Classical Heisenberg spins on the half-garnet lattice, with J₁, J₂ and J₃

The infinite half-garnet lattice has sites (3,0,−2), (2,1,0), (−2,3,0), (0,2,1), (1,0,2), (0,−2,3), repeated with periods (4,4,4), (4,−4,4) and (−4,4,4), with metric R² = x² + y² + z². Each site has a classical unit vector S in three dimensions, and H = Σ J Sᵢ·Sⱼ, counting each pair once, with couplings labelled by symmetry class.

class | R² | example | pairs per site
1 | 6 | (2,1,0) to (0,2,1) | 2
2 | 20 | (2,1,0) to (−2,3,0) | 2
3 | 22 | (−2,3,0) to (1,0,2) | 2

Bound the ground-state energy per site, E₀, for (J₁, J₂, J₃) = (3, −1, −1), (4, −1, 2), (6, 4, 1) and (−3, 1, 1).

Decimal bounds are rounded outwards (lower ones down, upper ones up). Gaps come from the printed bounds.

The Luttinger–Tisza method relaxes |S| = 1 on every site to ⟨|S|²⟩ = 1 on average. The energy is then a quadratic form in Fourier modes, so E₀ ≥ min λ(k), where λ is the lowest eigenvalue of Λ = ½ Σ J e^(ik·r), summed over the separations r from one sublattice to another. Here k·r = ux + vy + wz, and the sublattices are those of (0,2,1), (1,0,2), (2,1,0), (0,−2,3), (3,0,−2) and (−2,3,0). The nonzero upper entries are
Λ₁₂ = (1/2)J₁ e^(i(u−2v+w)) + (1/2)J₃ e^(i(−3u+2v−3w))
Λ₁₃ = (1/2)J₁ e^(i(2u−v−w)) + (1/2)J₃ e^(i(−2u+3v+3w))
Λ₁₄ = (1/2)J₂(e^(i(4u−2w)) + e^(i(4v+2w)) + e^(i(−4v+2w)) + e^(i(−4u−2w)))
Λ₁₅ = (1/2)J₁ e^(i(−u+2v+w)) + (1/2)J₃ e^(i(3u−2v−3w))
Λ₁₆ = (1/2)J₁ e^(i(−2u+v−w)) + (1/2)J₃ e^(i(2u−3v+3w))
Λ₂₃ = (1/2)J₁ e^(i(u+v−2w)) + (1/2)J₃ e^(i(−3u−3v+2w))
Λ₂₄ = (1/2)J₁ e^(i(−u−2v+w)) + (1/2)J₃ e^(i(3u+2v−3w))
Λ₂₅ = (1/2)J₂(e^(i(2u+4w)) + e^(i(2u−4w)) + e^(i(−2u+4v)) + e^(i(−2u−4v)))
Λ₂₆ = (1/2)J₁ e^(i(u−v+2w)) + (1/2)J₃ e^(i(−3u+3v−2w))
Λ₃₄ = (1/2)J₁ e^(i(2u+v−w)) + (1/2)J₃ e^(i(−2u−3v+3w))
Λ₃₅ = (1/2)J₁ e^(i(u−v−2w)) + (1/2)J₃ e^(i(−3u+3v+2w))
Λ₃₆ = (1/2)J₂(e^(i(4u+2v)) + e^(i(−2v+4w)) + e^(i(−2v−4w)) + e^(i(−4u+2v)))
Λ₄₅ = (1/2)J₁ e^(i(−u−2v−w)) + (1/2)J₃ e^(i(3u+2v+3w))
Λ₄₆ = (1/2)J₁ e^(i(2u+v+w)) + (1/2)J₃ e^(i(−2u−3v−3w))
Λ₅₆ = (1/2)J₁ e^(i(−u−v−2w)) + (1/2)J₃ e^(i(3u+3v+2w))

Symmetric points of the zone, with some exact eigenvalues, are:
k₁ = (0°, 0°, 0°): −2J₂ (×3), 2J₂ − J₁ − J₃ (×2), 2J₁ + 2J₂ + 2J₃
k₂ = (45°, 0°, 0°): J₁ − J₃ (×3), J₃ − J₁ (×3)
k₃ = (22.5°, 22.5°, 0°): −J₂ − J₃, J₂ − J₁, and four more
k₄ = (22.5°, 22.5°, 22.5°): J₃ − J₁ (×2), and four more

For (3, −1, −1), in terms of each class's mean C = ⟨Sᵢ·Sⱼ⟩, the energy per site is E = 6C₁ − 2C₂ − 2C₃ ≥ −10. A squared sum of the spins a, b, c, … of a cluster is never negative, and averaging it over the cluster's symmetry images constrains these means. Brackets give the classes of its pairs. Elaborate squares can do better than simple ones, but are listed only where they match the best bound from λ.
On the equilateral triangle a (2,1,0), b (0,2,1), c (1,0,2) [all pairs in class 1], ⟨|a + b + c|²⟩ = 3 + 6C₁, so L₁ = 1 + 2C₁ ≥ 0.
On the tetrahedron a (2,1,0), b (−2,3,0), c (1,0,2), d (−1,4,2) [ac, bd in class 1; ab, cd in 2; ad, bc in 3], ⟨|a − b + c − d|²⟩ = 4 + 4C₁ − 4C₂ − 4C₃, so L₂ = 1 + C₁ − C₂ − C₃ ≥ 0. So E + 4 = 2L₁ + 2L₂ ≥ 0.
In floating point, λ = −4, −4, −4, −4 at the symmetric points. The least found is −4, at every k sampled.
Coplanar spins at azimuth k·r + φ on the site at r (one φ for each sublattice), with k = (60°, 0°, 0°), φ = (0°, 180°, 0°, 0°, 180°, 0°), all at polar angle 90° (as whenever none is given), have C = (−1/2, 0, 1/2) and E = −4. So E₀ = −4. Relative to the size of the upper bound, the gaps were 150% (bonds) and 0 (squares). The lower bound used only ⟨|S|²⟩ = 1, so it holds for every mode. The uniform mode has eigenvalue 2, so at magnetization M, E ≥ −4 + 6M², and a field h ≥ 12, which adds −hM, saturates the spins.

For (4, −1, 2), E = 8C₁ − 2C₂ + 4C₃ ≥ −14.
On (3,0,−2), (2,1,0), (0,2,1) [ab, bc in 1; ac in 3], L₃ = ⟨|a + b + c|²⟩ = 3 + 4C₁ + 2C₃ ≥ 0. So E + 8 = 2L₃ + 2(1 − C₂) ≥ 0.
Here λ = −8, −2, −5, −4.1962 at the symmetric points. The least found is −8, at k₁.
Coplanar spins with k = (0°, 0°, 0°), φ = (0°, −120°, 120°, 0°, −120°, 120°) have C = (−1/2, 1, −1/2) and E = −8. So E₀ = −8. The gaps were 75% (bonds) and 0 (squares).

For (6, 4, 1), E = 12C₁ + 8C₂ + 2C₃ ≥ −22.
On the sites of L₂, ⟨|c + d − a − b|²⟩ = 4 − 4C₁ + 4C₂ − 4C₃, so L₄ = 1 − C₁ + C₂ − C₃ ≥ 0.
On a (3,0,−2), b (4,2,−1), c (2,1,0), d (0,2,1), e (1,0,2) [ab, ac, bc, cd, ce, de in 1; ae, bd in 2; ad, be in 3], L₅ = ⟨|a + b + c + d + e|²⟩ = 5 + 12C₁ + 4C₂ + 4C₃ ≥ 0. So E + 37/4 = 3L₄ + (5/4)L₅ ≥ 0.
Here λ = −8, −5, −6.7202, −5 at the symmetric points. The least found is −8.8219, at k = (5.6°, 5.6°, 5.6°). A grid of N steps along each reciprocal period misses at most B(2π/N)²/8, where B sums bounds on Λ's second derivatives in those phases. With B = 429/32, the grids N = 8, 64, 8192 (refined only where needed, in interval arithmetic) have the least λ = −8.7911, −8.8218, −8.8219, and so prove E₀ ≥ −9.9, −8.838, −8.8220, in 10 s. The eigenvector there would need |S|² = (0.92, 0.92, 0.92, 1.08, 1.08, 1.08) on the sublattices.
Coplanar spins with k = (5.5°, 5.5°, 5.5°), φ = (0°, −120°, 120°, 180°, 60°, −60°) have C = (−0.1592186, −0.9101489, 0.1915073) and E ≤ −8.8087. So −8.8220 ≤ E₀ ≤ −8.8087. The gaps were 150% (bonds), 5.0% (squares) and 0.15% (Luttinger–Tisza).

For (−3, 1, 1), E = −6C₁ + 2C₂ + 2C₃ ≥ −10.
On the sites of L₅, ⟨|a + b − 2c + d + e|²⟩ = 8 − 12C₁ + 4C₂ + 4C₃, so L₆ = 2 − 3C₁ + C₂ + C₃ ≥ 0. So E + 4 = 2L₆ ≥ 0.
Here λ = −2, −4, −4, −3.7321 at the symmetric points. The least found is −4, at k₂ and k₃.
Coplanar spins with k = (45°, 3.6°, 0°), φ = (0°, 45°, −45°, 180°, −45°, 45°) have C = (0.54185, 0.05225, −0.33294) and E ≤ −3.8124. Noncoplanar spins with periods (8,0,0), (0,8,0), (0,0,8), pointing along [−1,0,1] at (2,1,0); [−1,−1,0] at (0,2,1); [0,−1,1] at (1,0,2); [0,1,1] at (3,0,−2); [−1,0,−1] at (−2,3,0); [1,−1,0] at (0,−2,3); [−1,1,0] at (4,2,−1); [0,−1,−1] at (−1,4,2); [1,0,1] at (2,−1,4); [0,1,−1] at (5,4,−2); [1,0,−1] at (−2,5,4); [1,1,0] at (4,−2,5), have C = (1/2, 0, −1/2) and E = −4. So E₀ = −4. The gaps were 150% (bonds) and 0 (squares).